Levels of a cored logarithmic potential, bounded by its classical partition function

In the continuum in three dimensions, H = −∇² + V(r) (ħ = 1, mass ½), with V(r) = 2 ln(1 + r²). Bound the lowest level E for ℓ = 0, 1, 2, 3, 7, 8 and 9, from integrals of the Boltzmann factor e^(−tV). Errors, in brackets, are relative to the kinetic energy.

Bounds are rounded outwards (lower ones down, upper ones up). Errors come from the printed numbers, unless stated otherwise.

Dividing out r^ℓ makes each of these levels a ground state in D = 3 + 2ℓ dimensions. There the classical partition function is Z = cJ/t^(D/2), with J = ∫r^(D−1) e^(−tV) dr and c = 2^(1−D)/Γ(D/2). Golden–Thompson gives e^(−tE) ≤ Z for every t (Symanzik's bound). One can instead bound the kinetic energy by the density's entropy (log-Sobolev), and then use Gibbs' variational principle. That raises the bound to E ≥ (D ln(e/2) − ln Z)/t, which is exact for an oscillator. For comparison, Hardy's inequality gives E ≥ min[V + 0.25(D − 2)²/r²]. From above, ψ = e^(−tV/2) has the energy ⟨V⟩ + 0.25t²⟨V′²⟩, where V′ = 4r/(1 + r²). Integrals are enclosed in interval arithmetic, and errors are measured from the middle of a validated node count's interval.

For ℓ = 0, D = 3, c = 1/(2√π) and 3.052 < E < 3.053, with a kinetic energy near 1.13.
- Hardy's inequality gives the minimum of V + 0.25/r², at r ≈ 0.65, so E ≥ 1.29 (156%).
- Symanzik, at t = 1.7: J ≈ 0.1430 and ln Z ≈ −4.006, so E ≥ 2.35 (62%).
- Log-Sobolev, at t = 1.4: J ≈ 0.23721, so tE is at least about 0.9206 + 3.2090, and E ≥ 2.94 (10%). Numerically, Gibbs' step causes 84% of the unrounded error.
- The trial state, at t = 1.4: ⟨V⟩ ≈ 2.019 and ⟨V′²⟩ ≈ 2.9323, so E ≤ 3.46 (36%).

The log-Sobolev bound in the other sectors:
ℓ | c | t | J | ln Z | lower
1 | 1/(12√π) | 1.8 | 0.1701 | −6.298 | 4.35 (11%)
2 | 1/(120√π) | 2.3 | 0.1181 | −10.411 | 5.46 (12%)
3 | 1/(1680√π) | 2.7 | 0.1394 | −14.439 | 6.37 (13%)
7 | 1/(518918400√π) | 4.6 | 0.1469 | −35.529 | 8.85 (13%)
8 | 1/(17643225600√π) | 5.1 | 0.1357 | −41.641 | 9.30 (12%)
9 | 1/(670442572800√π) | 5.5 | 0.2768 | −46.988 | 9.71 (12%)

The other two lower bounds, the trial state's upper bound, and the true level with its uncertified kinetic energy:
ℓ | Hardy | Symanzik | trial state | E between | ⟨T⟩
1 | 3.30 (82%) | 3.55 (65%) | 5.28 (51%) | 4.515 and 4.516 | 1.49
2 | 4.78 (53%) | 4.54 (67%) | 6.81 (68%) | 5.667 and 5.668 | 1.68
3 | 5.90 (39%) | 5.37 (69%) | 8.11 (84%) | 6.598 and 6.599 | 1.79
7 | 8.74 (18%) | 7.73 (70%) | 12.04 (152%) | 9.097 and 9.098 | 1.94
8 | 9.22 (17%) | 8.16 (71%) | 12.75 (164%) | 9.543 and 9.544 | 1.95
9 | 9.66 (15%) | 8.56 (71%) | 13.45 (179%) | 9.946 and 9.947 | 1.96

Hardy beats Symanzik for ℓ = 2, 3, 7, 8 and 9, but never beats log-Sobolev here.